One electron on the bare nuclei of C₃H₅FO (SMILES CCC(=O)F)

The 10 nuclei of C₃H₅FO are fixed by this idealized Z-matrix, in bohr and degrees:
C1
C2 C1 2.85
C3 C2 2.85 C1 112
O4 C3 2.3 C2 124 C1 180
F5 C3 2.55 C2 119 C1 0
H6 C1 2.05 C2 111 C3 60
H7 C1 2.05 C2 111 C3 −60
H8 C1 2.05 C2 110 C3 180
H9 C2 2.05 C1 110 H6 −60
H10 C2 2.05 C1 110 H6 180
One nonrelativistic electron in ℝ³ has H = −½Δ − Σ Zᵢ/rᵢ in atomic units. We enclose the deepest levels of this ion, C₃H₅FO³⁹⁺.

Bounds are rounded outwards (lower ones down, upper ones up). Percentages come from the printed numbers.

Near a nucleus Z, the other 9 attract by Φ + U₁ + U₂ + …, where the multipole Uₗ has the angular mean square (Mₗrˡ)²/(2l+1), so M₁ is the field. Its 1s level should be near e = −Z²/2 − Φ. Distances are shown rounded, but all sums use them unrounded.
C1: Φ = 6/2.85 + 6/4.73 + 8/6.91 + 9/5.17 + 3×1/2.05 + 2×1/4.04 ≈ 8.232, so e ≈ −26.232. The fields, 0.74 from C2, 0.34 from F5, 0.27 from C3, 0.24 from H6 and 5 more, combine to M₁ = 1.22; M₂ = 0.233 and M₃ = 0.192.
C2: Φ = 2×6/2.85 + 8/4.55 + 9/4.66 + 2×1/4.06 + 1/4.04 + 2×1/2.05 ≈ 9.616, so e ≈ −27.616. The fields, 0.74 from C1, 0.74 from C3, 0.42 from F5, 0.39 from O4 and 5 more, combine to M₁ = 1.16; M₂ = 0.287 and M₃ = 0.237.
C3: Φ = 6/4.73 + 6/2.85 + 8/2.3 + 9/2.55 + 2×1/5.22 + 1/6.50 + 2×1/3.99 ≈ 11.421, so e ≈ −29.421. The fields, 1.5 from O4, 1.4 from F5, 0.74 from C2, 0.27 from C1 and 5 more, combine to M₁ = 0.401; M₂ = 0.817 and M₃ = 0.474.
O4: Φ = 6/6.91 + 6/4.55 + 6/2.3 + 9/4.14 + 2×1/7.42 + 1/8.52 + 2×1/5.13 ≈ 7.746, so e ≈ −39.746. The fields, 1.1 from C3, 0.53 from F5, 0.29 from C2, 0.13 from C1 and 5 more, combine to M₁ = 2.04; M₂ = 0.628 and M₃ = 0.228.
F5: Φ = 6/5.17 + 6/4.66 + 6/2.55 + 8/4.14 + 2×1/5.05 + 1/7.21 + 2×1/5.96 ≈ 7.606, so e ≈ −48.106. The fields, 0.92 from C3, 0.47 from O4, 0.28 from C2, 0.22 from C1 and 5 more, combine to M₁ = 1.74; M₂ = 0.462 and M₃ = 0.153.

Cutting space into disjoint balls and their exterior, with Neumann conditions, lowers every level. For a nucleus alone in a ball of radius d, the slopes of hydrogen's regular s and p solutions at Zd give floors, in units of Z²: F (d = 1.1) has its first two levels above −0.501×81 and −0.142×81; O (d = 1) has its first two levels above −0.501×64 and −0.159×64; C (d = 0.8) has its first two levels above −0.509×36 and −0.193×36; H (d = 0.6) has no level under −2.557. In C3's ball the others attract by at most Σ Z/(distance − 0.8) ≈ 6/3.93 + 6/2.05 + 8/1.5 + 9/1.75 + 2×1/4.42 + 1/5.70 + 2×1/3.19, which rounds up to 16.2. The exterior's potential is harmonic, so it is lowest on some ball's surface. For each ball, here are that attraction, the floors under its first two levels, and the floor under the potential on its surface.
ball | others | first | second | surface
C1 | 10.9 | −29.3 | −17.9 | −18.4
C2 | 12.9 | −31.3 | −19.9 | −20.4
C3 | 16.2 | −34.6 | −23.2 | −23.7
O4 | 11.2 | −43.3 | −21.4 | −19.2
F5 | 11.1 | −51.7 | −22.7 | −19.3
H9 (the worst H) | 12.2 | −14.8 | – | −13.9
So at most 5 levels lie under ρ = −23.7, set by C3's surface, and the ground energy is at least −51.7, against −800 for the united atom.

With that count, Temple's lower bound lies about σ²/(−23.7 − e) under the energy of a trial function with variance σ². A plain 1s has σ² ≈ M₁²/Z² + 9M₂²/2Z⁴ + 45M₃²/Z⁶. The factor 1 + Σ Uₗ(1/(lZ²) + r/((l+1)Z)), over l ≤ L, cancels those multipoles and gains about 9M₁²/4Z⁴ + 15M₂²/2Z⁶ + 525M₃²/8Z⁸.
C1: σ² ≈ 1.22²/36 + 0.233²/288 + 0.192²/1037 ≈ 0.042, and with every remainder bounded it is at most 0.043, costing 0.043/2.53 = 0.017. Polarizing gains 0.0026 + 8.7×10⁻⁶ + 1.4×10⁻⁶, and leaves σ² ≤ 0.00045, 0.00013, 7.5×10⁻⁵ for L = 1, 2, 3.
C2: σ² ≈ 1.16²/36 + 0.287²/288 + 0.237²/1037 ≈ 0.038, and with every remainder bounded it is at most 0.038, costing 0.038/3.92 = 0.0097. Polarizing gains 0.0023 + 1.3×10⁻⁵ + 2.2×10⁻⁶, and leaves σ² ≤ 0.00048, 0.00013, 5.9×10⁻⁵ for L = 1, 2, 3.
C3: σ² ≈ 0.401²/36 + 0.817²/288 + 0.474²/1037 ≈ 0.0070, and with every remainder bounded it is at most 0.0073, costing 0.0073/5.72 = 0.0013. Polarizing gains 0.00028 + 0.00011 + 8.8×10⁻⁶, and leaves σ² ≤ 0.0028, 0.00030, 3.6×10⁻⁵ for L = 1, 2, 3.
O4: σ² ≈ 2.04²/64 + 0.628²/910 + 0.228²/5825 ≈ 0.065, and with every remainder bounded it is at most 0.066, costing 0.066/16.0 = 0.0041. Polarizing gains 0.0023 + 1.1×10⁻⁵ + 2.0×10⁻⁷, and leaves σ² ≤ 0.00066, 5.7×10⁻⁵, 4.3×10⁻⁵ for L = 1, 2, 3.
F5: σ² ≈ 1.74²/81 + 0.462²/1458 + 0.153²/11810 ≈ 0.038, and with every remainder bounded it is at most 0.038, costing 0.038/24.4 = 0.0016. Polarizing gains 0.0010 + 3.0×10⁻⁶ + 3.6×10⁻⁸, and leaves σ² ≤ 0.00020, 1.2×10⁻⁵, 8.3×10⁻⁶ for L = 1, 2, 3.

Lehmann's method treats the 5 functions together: if (H−λ)(H−ρ) is negative on the span of m of them, m levels lie between λ and ρ. Terms between sites are bounded by Cauchy–Schwarz. This and Ritz's upper bounds take 0.6 s of interval arithmetic. The table has each level's enclosure without polarization, its widths before rounding as L grows, and the best enclosure.
level | near | L=0 | widths at L=1, 2, 3 | best | width/Φ
1 | F5 | [−48.1078, −48.1062] | 8×10⁻⁶, 4×10⁻⁷, 3×10⁻⁷ | [−48.1072811, −48.1072807] | 5×10⁻⁶%
2 | O4 | [−39.7504, −39.7462] | 4×10⁻⁵, 3×10⁻⁶, 2×10⁻⁶ | [−39.748529, −39.748525] | 5×10⁻⁵%
3 | C3 | [−29.4224, −29.4211] | 0.0005, 5×10⁻⁵, 7×10⁻⁶ | [−29.421507, −29.421498] | 8×10⁻⁵%
4 | C2 | [−27.6254, −27.6156] | 0.0001, 3×10⁻⁵, 1×10⁻⁵ | [−27.61800, −27.61798] | 0.0002%
5 | C1 | [−26.249, −26.231] | 0.0002, 5×10⁻⁵, 3×10⁻⁵ | [−26.23419, −26.23415] | 0.0005%

The C levels spread over at least 3.18, from C3 up to C1. To more digits C1's e is in [−26.2315426, −26.2315425], so level 5 lies between 0.00260 and 0.00265 below it. The balls' −51.7 was 7.5% too low.